A ±J spin glass on the square lattice, repeating every 36 sites

The infinite square lattice consists of the integer points (x, y), with metric R² = x² + y². Spins σ = ±1 have H = −Σ J σσ′, with bonds on the pairs at R² = 1. The couplings have periods (6,0) and (0,6). Counting x from 0 along each row, the rows y = 0 to 5 of a cell are abcdef, ghijkl, mnopqr, stuvwx, yzABCD, FGKLMN. Two letters name a bond, which may cross into the next cell. Unless listed, J = 1.

Sample 1: J = −1 on af, ag, bG, ci, de, ef, ek, fN, gh, gl, hi, lr, ms, nt, op, ou, rx, st, tu, uA, vw, vB, yF, AK.
Sample 2: J = −1 on aF, bG, cK, de, dL, eM, fl, gh, hn, io, jk, jp, kl, kq, no, pv, qw, uv, wx, CD, CM.
Sample 3: J = −1 on ci, hi, wC, AK, KL.
Sample 4: J = −1 on ab, af, bh, dj, fl, fN, hn, ij, io, jk, jp, kl, qr, st, sy, wx, wC, yz, BC, FG, FN, MN.

Bound each sample's ground-state energy per cell, E₀, over all configurations of the infinite lattice.

Per cell, E = −S + 2W, where S is the sum of the strengths |J|, and W is that sum over the broken (positive) terms. A loop with a negative product of J is frustrated: it must break a bond. If such loops are weighted so that those through each term add to at most its strength, their total weight is at most W. Those tried here repeat no letter, and loops must close in the infinite lattice.

Sample 1 has S = 72. Its shortest candidates have 4 terms (ABLK, abGF, aflg, bcKG, cdji, deML, ghnm, hion, ijpo, klrq, mnts, nout, pqwv, qrxw, stzy, yDNF, yzGF, zAKG), and the best weights give W ≥ 11. Breaking af, bG, de, gh, ij, kl, no, qw, st, yF, AK in every cell would pay for these, but gives aglfNF no break. Allowing up to 6, 8 terms (58, 188 candidates) gives 34/3, 12.
The certificate puts weight 1 on abGF, aflg, ghnm, ijpo, klrq, nout, pqwv, stzy, yDNF, zAKG, cdeMCBLK, djkefNML. So E₀ ≥ −72 + 2·12 = −48.
Setting σ = +1 only on e, g, i, m, n, o, r, u, v breaks af, bG, eM, fN, hn, ij, ou, pv, qr, st, yF, AK, so W = 12 and E₀ = −48. The shortest loops proved 92% of W. A ground state can break terms with spare strength only at zero density, and here these are bc, bh, ci, hi, mr, ms, rx, sx, uv, uA, vB, wx, wC, xD, AB, CD.

Sample 2 has S = 72. Its shortest candidates have 4 terms (BCML, abhg, afNF, aflg, deML, efNM, hion, jkqp, nout, uvBA), and the best weights give W ≥ 6. Breaking ag, fN, jk, no, uv, LM in every cell would pay for these, but gives dekqpj no break. Allowing up to 6, 8 terms (38, 148 candidates) gives 20/3, 7.
The certificate puts weight 1 on abhg, efNM, nout, uvBA, BCML, dekqpoij, jklrqwvp. So E₀ ≥ −72 + 2·7 = −58.
Setting σ = +1 only on a, b, c, d, e, f, h, i, j, k, v, w, C breaks ag, de, fN, jk, no, vB, BC, so W = 7 and E₀ = −58. The shortest loops proved 86% of W.

Sample 3 has S = 72. Its shortest candidates have 4 terms (cdLK, cdji, hion, vwCB, wxDC, zAKG), and the best weights give W ≥ 4. Breaking cd, hi, wC, zA in every cell would pay for these, but gives bcionh no break. Allowing up to 6, 8 terms (26, 114 candidates) gives 14/3, 5.
The certificate puts weight 1 on cdLK, vwCB, zAKG, bcionmgh, hijpvutn. So E₀ ≥ −72 + 2·5 = −62.
Setting σ = +1 on the whole cell breaks ci, hi, wC, AK, KL, so W = 5 and E₀ = −62. The shortest loops proved 80% of W.

Sample 4 has S = 72. Its shortest candidates have 4 terms (BCML, CDNM, afNF, bcih, ghnm, ijpo, mnts, stzy, sxDy, yDNF), and the best weights give W ≥ 6.
The certificate puts weight 1 on bcih, ghnm, ijpo, stzy, yDNF, BCML. So E₀ ≥ −72 + 2·6 = −60.
Setting σ = +1 only on a, g, h, i, j, l, m, r, s, x, y, C, D, F, N breaks ci, ij, mn, sy, CM, FN, so W = 6 and E₀ = −60.

All this took 0.5 s, with the cell's loops already listed.